Sum-rule bounds on the π polarizability of borepin

Borepin, C₆H₇B, is the planar ring BH–CH–CH–CH–CH–CH–CH, numbered 1 to 7 in that order. The ring atoms lie on a circle in the yz plane, with z pointing from its centre to B1 and numbers increasing from +z towards +y, and outside bonds are radial. Its bonds, and their symmetric copies, are B1–C2 = 1.53, C2–C3 = 1.38, C3–C4 = 1.42, C4–C5 = 1.38, B–H = 1.19 and C–H = 1.09 Å. Ĥ is the Coulomb Hamiltonian of 6 π electrons (42 more are frozen) in 7 orbitals: π₁² π₂² π₃² of Hartree–Fock (RHF) in cc-pVDZ, and the 4 virtual π combinations closest to the STO-3G space. Its rounded integrals define a finite-basis problem, not the continuum one. Energies are in Eh, with totals counted from E(RHF) = −255.954 Eh. The Fock levels are π₁ −0.479 (25% each on C4 and C5), π₂ −0.373 (28% each on C3 and C6), π₃ −0.315, π₄ 0.151 (25% each on C2 and C7), π₅ 0.170 (42% on B1), π₆ 0.417 (25% each on C4 and C5) and π₇ 0.442 (41% on B1). Percentages are uncertified weights of orbitals on atoms and, below, of vectors in excitations i → a of the RHF determinant (only the largest are listed).

ψ is the lowest of 254 ¹A₁ states (in C₂v). An excited state n, at ω above it, has strength s = |⟨n|Z|ψ⟩|², where Z sums the electrons' coordinates. Bound α_zz = 2Σs/ω, and likewise α_yy, in atomic units, from the sums m_k = Σsωᵏ, which are expectation values in ψ, and a sharp floor under ω. Bounds are rounded outwards. Widths are taken from the printed bounds; other table entries, intermediate steps and diagnostics use unrounded values.

Z takes ψ into 253 excited ¹A₁ states, as 50% π₃ → π₅ and 38% π₂ → π₄. The lowest (46% π₃ → π₅) has ω ≥ Δ = 0.227. Both ψ and Δ come from an untimed diagonalization, and are then verified. The sums are m₀ = 5.92461, m₁ = 2.22143, m₂ = 0.878211 and m₃ = 0.375060. Putting every ω at Δ gives Unsöld's α_zz ≤ 2m₀/Δ = 11.849/0.227 ≈ 52.2. The mean is a₁ = m₁/m₀ = 0.37495, so by convexity α_zz ≥ 11.849/0.37495 ≈ 31.6. With the variance b₁² = m₂/m₀ − a₁² ≈ 0.00764, the worst case is a 2×2 matrix with elements a₁, b₁ and a* that has one level at Δ. That needs a* = 0.227 + 0.00764/(0.37495 − 0.227) ≈ 0.279, so α_zz ≤ 11.849/(0.37495 − 0.00764/0.2787) ≈ 34.1. From m₃ the true element is a₂ ≈ 0.6359, and 11.849/(0.37495 − 0.00764/0.6359) ≈ 32.64 is a lower bound again. In general the sums through m_2k fix k Lanczos steps, and α_zz = 2m₀/(a₁ − b₁²/(a₂ − b₂²/…)). As the derivatives of 1/ω alternate in sign, this is too low when cut off after a_k (Gauss), and too high when closed by the a* that puts a pole at Δ (Radau):
k | a_k | b_k | a* | α_zz ≥ | ≤ | width/middle
1 | 0.3749 | 0.08743 | 0.2787 | 31.6 | 34.1 | 7.6%
2 | 0.6359 | 0.2760 | 0.4403 | 32.64 | 33.06 | 1.3%
3 | 0.8737 | 0.3808 | 0.5615 | 32.821 | 32.913 | 0.28%
4 | 1.033 | 0.4492 | 0.6554 | 32.861 | 32.885 | 0.073%
5 | 1.091 | 0.5333 | 0.8797 | 32.8727 | 32.8797 | 0.021%

The 5 steps take 1 ms. At k = 2, Gauss puts the rounded strengths 5.423 at 0.348 and 0.502 at 0.662, and Radau 0.684 at 0.227, 5.103 at 0.382 and 0.138 at 0.842. The uncertified spectrum's main lines are 0.206 at 0.227 (46% π₃ → π₅), 3.70 at 0.335 (31% π₃ → π₅) and 1.44 at 0.436 (26% π₃² → π₄²). Radau's pole at Δ gives 18% of its bound, but the real level only 5.5% of α_zz. The upper side has 44% of the unrounded slack. The oscillator strengths sum to 2m₁ = 4.44, against 6 active electrons.

Y takes ψ into 236 excited ¹B₂ states, as 50% π₃ → π₄ and 33% π₂ → π₅. The lowest (65% π₃ → π₄) has ω ≥ Δ = 0.300. Here m₀ = 4.847, so α_yy ≤ 9.694/0.300 ≈ 32.4, and then:
k | a_k | b_k | a* | α_yy ≥ | ≤ | width/middle
1 | 0.3755 | 0.07669 | 0.3779 | 25.8 | 27.0 | 4.5%
2 | 0.6910 | 0.2820 | 0.5540 | 26.41 | 26.58 | 0.64%
3 | 0.9753 | 0.3615 | 0.6101 | 26.496 | 26.525 | 0.11%

By each table's last row, the difference α_zz − α_yy lies in [6.3477, 6.3837], and its sign is settled at k = 1. At a frequency ν < 0.227, 2/ω becomes 1/(ω − ν) + 1/(ω + ν). At k = 5, the ν² coefficient of α_zz lies in [277.5, 279.3], and α_zz(ν) in:
ν | k = 1 | k = 2 | k = 5
0.068 | [32.6, 36.0] | [33.89, 34.53] | [34.214, 34.233]
0.14 | [36.7, 44.9] | [38.7, 41.0] | [39.56, 39.72]
0.2 | [44.1, 86.8] | [48.1, 64.1] | [51.1, 54.2]